Anisotropic chiral two-photon Rabi model: lowest level of a sector

A doublet (σz = ±1, σ₊ = σ₋† = |↑⟩⟨↓|) couples to untruncated oscillators a and b. In units of a's quantum,
H = a†a + b†b + 0.1σz + 0.6(a²σ₊ + a†²σ₋) + 0.1(b†²σ₊ + b²σ₋).
Enclose the lowest energy E among the states that H connects to |1,0,↓⟩ (one quantum in a, none in b).

Bounds are rounded outwards (lower ones down, upper ones up). Gaps, misses and percentage errors come from the printed numbers.

a²σ₊ annihilates |1,0,↓⟩, and b†²σ₊ and a†²σ₋ alternately generate |1,0,↓⟩, |1,2,↑⟩, |3,2,↓⟩, |3,4,↑⟩, |5,4,↓⟩, …. In this chain d(n) = ⟨n|H|n⟩ and β(n) = ⟨n−1|H|n⟩², counting sites from 0.
|2j+1,2j,↓⟩: d(2j) = (2j+1) + 2j − 0.1 = 4j + 0.9, β(2j) = 0.36(2j+1)(2j).
|2j+1,2j+2,↑⟩: d(2j+1) = (2j+1) + (2j+2) + 0.1 = 4j + 3.1, β(2j+1) = 0.01(2j+2)(2j+1).
Thus d = 0.9, 3.1, 4.9, 7.1, 8.9, 11.1, 12.9, 15.1, … and β = 0, 0.02, 2.16, 0.12, 7.2, 0.3, 15.12, 0.56, ….

For any weight q > 0, a link can lower the energy by at most qψ(n)² + (β/q)ψ(n−1)², by a completed square. So H ≥ diag R, with R(n) = d(n) − q(n) − β(n+1)/q(n+1) and q(0) = 0. The weights q(2j) = 1.2(2j+1) and q(2j+1) = 0.8(2j+2) give, for n ≥ 1,
R(2j) = 4j + 0.9 − 1.2(2j+1) − 0.0125(2j+1) = 1.575j − 0.3125,
R(2j+1) = 4j + 3.1 − 0.8(2j+2) − 0.3(2j+2) = 1.8j + 0.9.
So R = 0.8875, 0.9, 1.2625, 2.7, 2.8375, … and E ≥ R(0) = 0.8875.

Now keep sites 0 to 3 exact. For the tail, q(2j) = 1.25(2j+1) and q(2j+1) = 1.25(2j+2) give, for n ≥ 1,
R(2j) = 4j + 0.9 − 1.25(2j+1) − 0.008(2j+1) = 1.484j − 0.358,
R(2j+1) = 4j + 3.1 − 1.25(2j+2) − 0.288(2j+2) = 0.924j + 0.024.
Beyond site 3, R(n) ≥ R(5) = 1.872 ≥ x = 0.8879, so there the pivots of H − x, eliminated inwards by p(n) = d(n) − x − β(n+1)/p(n+1), are at least q(n). From q(4) = 6.25, rounding down:
p(3): 6.2121 − 7.2/6.25 → 5.0601
p(2): 4.0121 − 0.12/5.0601 → 3.9883
p(1): 2.2121 − 2.16/3.9883 → 1.6705
p(0): 0.0121 − 0.02/1.6705 → 0.0001
All are positive, so E ≥ 0.8879. The state ψ = (100, −8, 3) has Σψ² = 10073 and Σdψ² = 9000 + 198.4 + 44.1 = 9242.5, and the links subtract 2(800√0.02 + 24√2.16) ≥ 296.8, so ⟨H⟩ ≤ (9242.5 − 296.8)/10073 ≤ 0.8881.

The coupling lowers the level by S = d(0) − E ≈ 0.0120. Each row is a separate certificate, whose pivots keep more digits than the worked ones.
last site kept | lower (pivots) | upper (chain cut there) | gap/S | time
1 | 0.8877 | 0.8910 | 0.28 | 3 ms
2 | 0.888026 | 0.888050 | 0.0020 | 3 ms
3 | 0.8880267 | 0.8880310 | 3.6e-4 | 4 ms
4 | 0.888027774 | 0.888027793 | 1.6e-6 | 3 ms

The bound 0.8875 misses by 4.4% of S, of which 87% is ⟨R⟩ − R(0) and 13% the dropped squares. Uncertified, ⟨a†a⟩ ≈ 1.00, ⟨b†b⟩ ≈ 0.0162 and ⟨σz⟩ ≈ −0.986.

Second-order perturbation theory about site 0 gives 0.9 − 0.02/2.2 ≈ 0.890909, which is too high by 24% of S. Fourth order adds (0.02/2.2²)(0.02/2.2 − 2.16/4) ≈ −0.002194, and the sum, 0.888715, is too high by 5.7% of S.

With the couplings scaled by λ, new round weights, and the miss and S taken from each row's upper bound:
λ | bound from the least R | E | its miss/S
0.25 | 0.8993750 | [0.8994231, 0.8994232] | 8.4%
0.5 | 0.8975000 | [0.8975814, 0.8975815] | 3.4%
1.5 | 0.8437 | [0.8560, 0.8561] | 28%
2 | 0.400 | [0.654, 0.655] | 104%